Valence bonds for a Heisenberg magnet on a graph of six sites and six bonds

Site i has spin sᵢ and spin vector Sᵢ (ħ = 1). Enclose the lowest level E₀ of total spin 0, for
  (a) H = 2S₁·S₂ + 2S₂·S₃ + 2S₂·S₄ − S₂·S₅ − S₄·S₅ + S₅·S₆, with all spins 1/2
  (b) H = S₁·S₂ + S₂·S₃ + S₂·S₄ + S₂·S₅ + S₄·S₅ + S₅·S₆, with all spins 1/2
  (c) H = 3S₁·S₂ + 3S₂·S₃ + 3S₂·S₄ + 3S₂·S₅ + 4S₄·S₅ + 4S₅·S₆, with all spins 1/2
  (d) H = 3S₁·S₂ + 3S₂·S₃ + 3S₂·S₄ + 3S₂·S₅ + 5S₄·S₅ + 5S₅·S₆, with all spins 1/2

Bounds, including those on percentages, are rounded outwards (lower ones down, upper ones up). Percentages come from the rounded numbers as printed.

(a) Let (i j) be the singlet ↑ᵢ↓ⱼ − ↓ᵢ↑ⱼ. A basis is a = (1 2)(3 4)(5 6), b = (1 6)(2 3)(4 5), c = (1 2)(3 6)(4 5), d = (1 4)(2 3)(5 6), e = (1 6)(2 5)(3 4). The operator Tᵢⱼ = ½ − 2Sᵢ·Sⱼ is 1 minus the swap, and crossed bonds reduce by (1 3)(2 4) = (1 2)(3 4) + (1 4)(2 3). It turns a, b, c, d, e into
  T₁₂: 2a, −c, 2c, −a, −a
  T₂₃: −d, 2b, −b, 2d, −b
  T₂₄: a + d, b + e, −a − b − d − e, a + d, b + e
  T₂₅: −e, −e, a + b + c + d + e, a + b + c + d + e, 2e
  T₄₅: −c, 2b, 2c, −b, −b
  T₅₆: 2a, −d, −a, 2d, −a
Here H = 5/4 + K/2 with K = −2T₁₂ − 2T₂₃ − 2T₂₄ + T₂₅ + T₄₅ − T₅₆, and
  Ka = −8a − c − e
  Kb = −4b + 2c + d − 3e
  Kc = 4a + 5b − c + 3d + 3e
  Kd = a + c − 7d + e
  Ke = 3a − b

The characteristic polynomial is x⁵ + 20x⁴ + 126x³ + 200x² − 319x − 28 = (x − 1)(x + 7)(x³ + 14x² + 49x + 4). At x = −7.72 − u, x³ + 14x² + 49x + 4 is −(u³ + 9.16u² + 11.6352u + 0.00204…), which has no zero for u ≥ 0, and at x = −7.71 it has the other sign, about 0.11. The factor x + 7 vanishes at −7 and x − 1 vanishes at 1. So the lowest root lies between −7.72 and −7.71. Hence −2.61 ≤ E₀ ≤ −2.605. The best single pairing, (1 3)(2 4)(5 6), has −9/4, so resonance supplies between 13% and 14% of E₀.

(b) Here H = 3/2 + K/2 with K = −T₁₂ − T₂₃ − T₂₄ − T₂₅ − T₄₅ − T₅₆, and
  Ka = −5a + c + e
  Kb = −5b + c + d
  Kc = a + b − 5c
  Kd = −a − c − 6d − e
  Ke = 2a + b − 3e

The characteristic polynomial is x⁵ + 24x⁴ + 224x³ + 1012x² + 2200x + 1824 = (x + 4)(x + 6)(x³ + 14x² + 60x + 76). At x = −6.91 − u, x³ + 14x² + 60x + 76 is −(u³ + 6.73u² + 9.7643u + 0.0659…), and at x = −6.9 it is 0.031. The factor x + 6 vanishes at −6 and x + 4 vanishes at −4. So the lowest root lies between −6.91 and −6.9. Hence −1.955 ≤ E₀ ≤ −1.95. The best single pairing, (1 3)(2 4)(5 6), has −3/2, so resonance supplies between 23% and 24% of E₀.

(c) Here H = 5 + K/2 with K = −3T₁₂ − 3T₂₃ − 3T₂₄ − 3T₂₅ − 4T₄₅ − 4T₅₆, and
  Ka = −17a + 4c + 3e
  Kb = −17b + 3c + 4d
  Kc = 4a + 3b − 17c
  Kd = −3a + b − 3c − 20d − 3e
  Ke = 7a + 4b − 9e

The characteristic polynomial is x⁵ + 80x⁴ + 2476x³ + 36864x² + 262032x + 702144 = (x² + 34x + 276)(x³ + 46x² + 636x + 2544). At x = −23.68 − u, x³ + 46x² + 636x + 2544 is −(u³ + 25.04u² + 139.6672u + 0.709…), and at x = −23.67 it is about 0.68. The factor x² + 34x + 276 first vanishes at −17 − √13 ≈ −20.61. So the lowest root lies between −23.68 and −23.67. Hence −6.84 ≤ E₀ ≤ −6.835. The best single pairing, (1 3)(2 4)(5 6), has −21/4, so resonance supplies between 23% and 24% of E₀.

(d) Here H = 11/2 + K/2 with K = −3T₁₂ − 3T₂₃ − 3T₂₄ − 3T₂₅ − 5T₄₅ − 5T₅₆, and
  Ka = −19a + 5c + 3e
  Kb = −19b + 3c + 5d
  Kc = 5a + 3b − 19c
  Kd = −3a + 2b − 3c − 22d − 3e
  Ke = 8a + 5b − 9e

The characteristic polynomial is x⁵ + 88x⁴ + 2980x³ + 48228x² + 369588x + 1054728 = (x² + 38x + 342)(x³ + 50x² + 738x + 3084). At x = −26.65 − u, x³ + 50x² + 738x + 3084 is −(u³ + 29.95u² + 203.6675u + 0.00462…), and at x = −26.64 it is about 2.03. The factor x² + 38x + 342 first vanishes at −19 − √19 ≈ −23.36. So the lowest root lies between −26.65 and −26.64. Hence −7.825 ≤ E₀ ≤ −7.82. The best single pairing, (1 3)(2 4)(5 6), has −6, so resonance supplies between 23% and 24% of E₀.